The vorticity at which a superconducting disc nucleates in a non-uniform field

The linearized Ginzburg–Landau operator H = (−i∇ − A)² acts on the continuum disc r < 1, with ∂ψ/∂r = 0 at r = 1. The field is B = 6 − 16r², plus a line of 0.5 flux quanta at the centre, where ψ vanishes, so A_φ = 0.5/r + 3r − 4r³. Which angular factor e^(imφ) has the lowest level E, and what is E?

Bounds are rounded outwards (lower ones down, upper ones up). Gaps come from the printed numbers.

The enclosed flux is Φ = 0.5 + 3r² − 4r⁴ quanta, and sector m has the potential (m − Φ)²/r². Since −0.5 ≤ Φ ≤ 1.0625, any m < −1 or m > 2 has a higher potential everywhere than the nearer of those two, and can't be lowest. Put x = r² and write the radial function as r^|m − 0.5| f(x). For f > 0 obeying the boundary conditions, a sector's lowest level lies within the range of Hf/f (Barta). When its numerator and denominator are expanded in x^j(1 − x)^(n − j), with n the larger degree, Hf/f is a weighted mean of the ratios of their coefficients. Numerical solutions suggest separating the sectors at 1.9.

m = 1: Hf = −4x f″ − 6f′ − (3 − 13x + 24x² − 16x³)f, with f′(1) = −(1/4)f(1).
  f = 6 − 3x + 2x² − 2x³ + x⁴, f′ = −3 + 4x − 6x² + 4x³,
  Hf/f = (47x − 105x² + 128x³ − 125x⁴ + 93x⁵ − 56x⁶ + 16x⁷)/(6 − 3x + 2x² − 2x³ + x⁴).
The ratios are 0/6 ≈ 0.00, 47/39 ≈ 1.21, 177/110 ≈ 1.61, 308/173 ≈ 1.78, 277/163 ≈ 1.70, 141/92 ≈ 1.53, 24/29 ≈ 0.83, −2/4 ≈ −0.50, all below 1.9.

m = −1: Hf = −4x f″ − 10f′ + (9 − 3x − 24x² + 16x³)f, with f′(1) = −(3/4)f(1).
  f = 7 − 3x, f′ = −3,
  Hf/f = (93 − 48x − 159x² + 184x³ − 48x⁴)/(7 − 3x).
The ratios are 93/7 ≈ 13.29, 324/25 ≈ 12.96, 255/33 ≈ 7.73, 94/19 ≈ 4.95, 22/4 ≈ 5.50, all above 1.9.

m = 0: Hf = −4x f″ − 6f′ + (3 + 5x − 24x² + 16x³)f, with f′(1) = −(1/4)f(1).
  f = 4 + 2x² − 3x³ + x⁴, f′ = 4x − 9x² + 4x³,
  Hf/f = (12 − 20x + 36x² − 7x³ − 60x⁴ + 109x⁵ − 72x⁶ + 16x⁷)/(4 + 2x² − 3x³ + x⁴).
The ratios are 12/4 ≈ 3.00, 64/28 ≈ 2.29, 168/86 ≈ 1.95, 293/147 ≈ 1.99, 292/149 ≈ 1.96, 199/89 ≈ 2.24, 82/29 ≈ 2.83, 14/4 ≈ 3.50, all above 1.9.

m = 2: Hf = −4x f″ − 10f′ − (9 − 21x + 24x² − 16x³)f, with f′(1) = −(3/4)f(1).
  f = 11 − 12x + 6x² − x³, f′ = −12 + 12x − 3x²,
  Hf/f = (21 + 171x − 516x² + 599x³ − 357x⁴ + 120x⁵ − 16x⁶)/(11 − 12x + 6x² − x³).
The ratios are 21/11 ≈ 1.909, 297/54 ≈ 5.500, 654/111 ≈ 5.892, 665/123 ≈ 5.407, 369/78 ≈ 4.731, 120/27 ≈ 4.444, 22/4 ≈ 5.500, all above 1.9.

So the ground state has m = 1. Polynomials fitted to flatten Hf/f about the numerical energies, checked exactly, for it and for m = 0, which lies about 1.43 higher:
degree | E ≥ | E ≤ | m = 0 level ≥ | ≤ | E's gap/splitting | seconds
3 | 0.4 | 1.6 | 1.9 | 3.1 | 0.84 | 0.02
4 | 0.99 | 1.13 | 2.479 | 2.499 | 0.098 | 0.02
6 | 1.0605 | 1.0650 | 2.4879 | 2.4910 | 0.0031 | 0.02
8 | 1.06276 | 1.06287 | 2.489443 | 2.489470 | 7.7e-5 | 0.02
11 | 1.06281665 | 1.06281699 | 2.48945624 | 2.48945646 | 2.4e-7 | 0.03

The candidate sectors' lowest levels are about 7.459 (m = −1), 2.489 (m = 0), 1.063 (m = 1) and 5.004 (m = 2).

The lowest sector as B is scaled, with the flux line fixed:
factor | m | lower | upper
0.3 | 1 | 1.1768 | 1.1769
0.55 | 1 | 1.0852 | 1.0853
0.85 | 1 | 1.0496 | 1.0497
1 | 1 | 1.0628 | 1.0629
1.1 | 1 | 1.0832 | 1.0833
So E is lower at factor 0.55 than at 0.3, although the field is stronger.